Relaxation of a shock in a biased exclusion process with up to 2 particles a site

A particle hops from a site with a to a neighbour with b at rate u(a)v(b) times 16/17 to the right and 1/17 to the left, where u(1…2) = 1, 3 and v(0…1) = 3, 1. Detailed balance makes minus the generator similar to a symmetric H = Σhᵢ on the infinite chain. Bound Δ, the infimum of its positive spectrum over finite changes to the empty chain, the full chain and the kink that is empty on the left and full on the right.

All bounds are rounded outwards (lower ones down, upper ones up). The percentage width comes from the printed bounds, as does the percentage after “at least”, which is rounded down.

By occupations, minus the generator has these nonzero blocks on one bond:
01 10 (and 1 more with this spectrum): [[3,−3], [−48,48]]/17, eigenvalues 0, 3
02 11 20: [[9,−9,0], [−16,17,−1], [0,−144,144]]/17, characteristic polynomial x(289x² − 2890x + 3609), eigenvalues 0, (85 − 4√226)/17, (85 + 4√226)/17
The largest eigenvalue of any block is at most 43/5. The slowest blocks on two bonds are
001 010 100 (and 1 more with this spectrum): [[3,−3,0], [−48,51,−3], [0,−48,48]]/17, eigenvalues 0, 39/17, 63/17
002 011 020 101 110 200 (and 1 more with this spectrum): [[9,−9,0,0,0,0], [−16,20,−1,−3,0,0], [0,−144,153,0,−9,0], [0,−48,0,51,−3,0], [0,0,−16,−48,65,−1], [0,0,0,0,−144,144]]/17, eigenvalues 0, 1.35, 2.81, 4.11, 8.56, …
012 021 102 111 120 201 210: [[6,−3,−3,0,0,0,0], [−48,57,0,−9,0,0,0], [−48,0,57,−9,0,0,0], [0,−16,−16,34,−1,−1,0], [0,0,0,−144,147,0,−3], [0,0,0,−144,0,147,−3], [0,0,0,0,−48,−48,96]]/17, eigenvalues 0, 1.49, 57/17, 4.05, 5.37, …

Upper bounds. A lone particle or hole has the band w(1 − (8/17)cos k), with w = 3, so Δ ≤ 27/17. A kink's sector has exactly one zero mode, so by min–max the second level of any truncation is at least Δ. The configurations …0022…, …001122…, …0010122…, …002022…, …0012122… give [[9,−9,0,0,0], [−16,23,−3,−1,−3], [0,−48,57,0,0], [0,−144,0,162,0], [0,−48,0,0,57]]/17, whose lowest level is about 0.0211 and whose second is at most 1.38. A droplet, a few particles in the empty chain or holes in the full one, has no zero mode, so its first level counts. It is taken up to translation, at k = 0. Keeping more and more configurations, and leaving out sectors that repeat a last bound:
sector of | configurations kept | Δ ≤ | seconds, including any abandoned larger truncations
…0022… | 5, 19, 147 | 1.38, 1.225, 1.19364 | 0.7
…00122… | 6, 22, 164 | 1.87, 1.31, 1.258 | 0.8
…00200… | 3, 5, 9, 15, 31 | 3.01, 2.84, 2.82, 2.82, 2.82 | 0.04
…002100… | 8, 19, 53, 134, 526 | 3.87, 3.74, 3.73, 3.73, 3.73 | 1

Lower bounds. Let εₘ be the least nonzero level of m consecutive terms with open ends. Terms more than 1 apart commute, so their products are ≥ 0, and ‖h‖ ≤ 43/5. Squaring the block and adding its translates, as Knabe did, then gives Δ ≥ (mεₘ − 43/5)/(m − 1), which no length below makes positive. Gosset and Mozgunov's weights j(m + 1 − j) on the terms give (28/27)(ε₆ − 129/140) at m = 6. More flexibly, a semidefinite program makes Σᵢⱼhᵢhⱼ/(m − |i − j|) − γΣhᵢ/m + Y⊗1 − 1⊗Y ≥ 0 on the block, where Y acts on the excited states of m − 1 terms, within each class of strings that they connect. Over all translates Y cancels and only distant products are missing, so H² ≥ γH and Δ ≥ γ.
m | largest matrix | εₘ ≥ | particles in it | Gosset–Mozgunov | unknowns in Y | γ | seconds
2 | 7 | 1.350 | 2 | none | 5 | 1.183 | 0.03
3 | 19 | 1.244 | 4 | none | 57 | 1.1919 | 0.06
4 | 51 | 1.223 | 4 | none | 513 | 1.19326 | 0.2
5 | 141 | 1.204 | 6 | none | 4355 | 1.19341 | 18
6 | 393 | 1.200 | 6 | 13/45 | – | not run | 0.3

What mattered at m = 4. Each version of that inequality is limited by a worst block state (uncertified), whose products at distance 0, 1, … add up to about the best γ, in units of its energy. With Y = 0 it has 7, 43, 43, 7% of its energy on successive terms, whereas Y forces equal shares.
version | % of its energy in the leading parts of h, by particles n on the bond | products by distance | γ
Y = 0 | n = 2: 48, n = 1: 26, n = 3: 26 | 2.273, −1.271, 0.0001, ≈0 | 1.00
no products beyond distance 1 | n = 2: 77, n = 1: 11, n = 3: 11 (100% in all before rounding) | 1.825, −0.633 | 1.1917
full | n = 2: 78, n = 1: 11, n = 3: 11 | 1.820, −0.627, 0.001, ≈0 | 1.19326

So 1.19341 ≤ Δ ≤ 1.19364, a width of 0.019% of the upper bound. The sector of …0022… therefore has a level at least 24% below the lone particle's and hole's bands.